Periodic minorants for the fluxonium potential 4φ² + 2 cos φ − 0.2 cos 2φ

A Josephson junction shunted by an inductor, at half a flux quantum, has H = 4n² + V in units of its charging energy, with V = 4φ² + 2 cos φ − 0.2 cos 2φ. Here n = −i d/dφ, and φ runs over the whole line. Bound the two lowest levels, E₀ and E₁.

Bounds, including those on π² and E₁ − E₀, are rounded outwards (lower ones down, upper ones up). Gaps come from the printed numbers.

Replacing the cosines by −2.2 leaves an oscillator of frequency 8, so E₀ ≥ 1.80 and E₁ ≥ 9.80. To do better, take a whole number M, put z = cos(φ/M), and keep the first J of the positive terms in φ² = M²[2(1 − z) + (1/3)(1 − z)² + (4/45)(1 − z)³ + …], for |φ| ≤ πM. Neumann cuts at ±πM only lower the levels, so in each parity the lesser of the inner level and the least V outside is a lower bound. With M = 1, V > 37 outside, as π² > 9.8, and J = 1 gives V ≥ −0.4z² − 6z + 8.2 inside. The inner problem's lowest even and odd states ψ have the sign of a factor G, so μₜ = ∫zᵗGψ dφ are moments of a positive measure (Handy and Bessis). Write (H − E)Gh(z) = GR, with primes for d/dz. Then ∫GRψ dφ = 0 is their recursion.
For E₀, with G = 1 and μ₀ = 1:
  R = (4z² − 4)h″ + 4zh′ + (−0.4z² − 6z + 8.2 − E)h
  −0.4μₜ₊₂ − 6μₜ₊₁ + [0.2(20t² + 41) − E]μₜ − 4t(t − 1)μₜ₋₂ = 0
  μ₂ = 20.5 − 2.5E − 15μ₁
  μ₃ = −307.5 + 37.5E + 255.5μ₁ − 2.5Eμ₁
  μ₄ = 5832.75 − 765E + 6.25E² − 4740μ₁ + 75Eμ₁
At E = 4.7,
  h = z² + 2z + 2.4
  h′ = 2z + 2
  h″ = 2
  R = −0.4z⁴ − 6.8z³ + 6.54z² + 0.6z + 0.4
R is positive for −1 < z < 1. As h > 0 too, the local energy E + R/h exceeds E, and E₀ > 4.7 (Barta).
For E₁, with G = sin(φ/2) and μ₀ = 1:
  R = (4z² − 4)h″ + (8z + 4)h′ + (−0.4z² − 6z + 9.2 − E)h
  −0.4μₜ₊₂ − 6μₜ₊₁ + [0.4(10t² + 10t + 23) − E]μₜ + 4tμₜ₋₁ − 4t(t − 1)μₜ₋₂ = 0
  μ₂ = 23 − 2.5E − 15μ₁
  μ₃ = −335 + 37.5E + 268μ₁ − 2.5Eμ₁
  μ₄ = 6914 − 827.5E + 6.25E² − 5245μ₁ + 75Eμ₁
At E = 10.583,
  h = z⁴ + 10z³ + 63.3z² + 229.5z + 297.56
  h′ = 4z³ + 30z² + 126.6z + 229.5
  h″ = 12z² + 60z + 126.6
  R = −0.4z⁶ − 10z⁵ − 6.703z⁴ + 10.57z³ + 7.6321z² − 0.3585z + 0.07452
R is positive for −1 < z < 1, with minimum 0.070 at z ≈ 0.0225. Also h > 0, so E₁ > 10.583.

The table has the best bounds found for other M and J too, each with an exactly checked h. Diagonalization guides the choice of M, E and the highest moment, and the times leave out the lower orders run first. The gap is from E₀'s lower bound to its best upper bound, which is given below, relative to E₁ − E₀ ≈ 7.35.

M | J | highest moment in either parity | E₀ ≥ | E₁ ≥ | gap | seconds
1 | 1 | 8 | 5.11 | 10.586 | 0.049 | 0.2
1 | 2 | 8 | 5.372 | 12.01 | 0.013 | 0.2
2 | 1 | 12 | 5.394 | 12.43 | 0.010 | 0.2
2 | 3 | 16 | 5.46969 | 12.8091 | 1.1×10⁻⁴ | 0.3
3 | 4 | 24 | 5.4705252 | 12.816199 | 1.1×10⁻⁶ | 0.6
4 | 8 | 32 | 5.47053274 | 12.8162748777 | 9.5×10⁻⁸ | 1

For M = 2 and J = 3 the potential is (−72z⁴ − 64z³ + 684z² − 2112z + 1645)/45. Moments up to z⁴, z⁸, z¹² and z¹⁶ give E₀ ≥ 1.7, 5.378, 5.4695 and 5.46969.

From above, a Gaussian of variance v, and φ times it, have the energies
  1/v + 4v + 2 exp(−0.5v) − 0.2 exp(−2v)
  3/v + 12v + 2(1 − v) exp(−0.5v) − 0.2(1 − 4v) exp(−2v)

oscillator states of each parity | v | E₀ ≤ | E₁ ≤
1 | 0.5 | 5.485 | 12.853
4 | 0.5 | 5.47053372 | 12.8162771
12 | 0.5 | 5.47053344 | 12.8162748799
45 | 0.2 | 5.47053344 | 12.8162748804

So the best bounds put the transition energy E₁ − E₀ in [7.345741437, 7.345742140].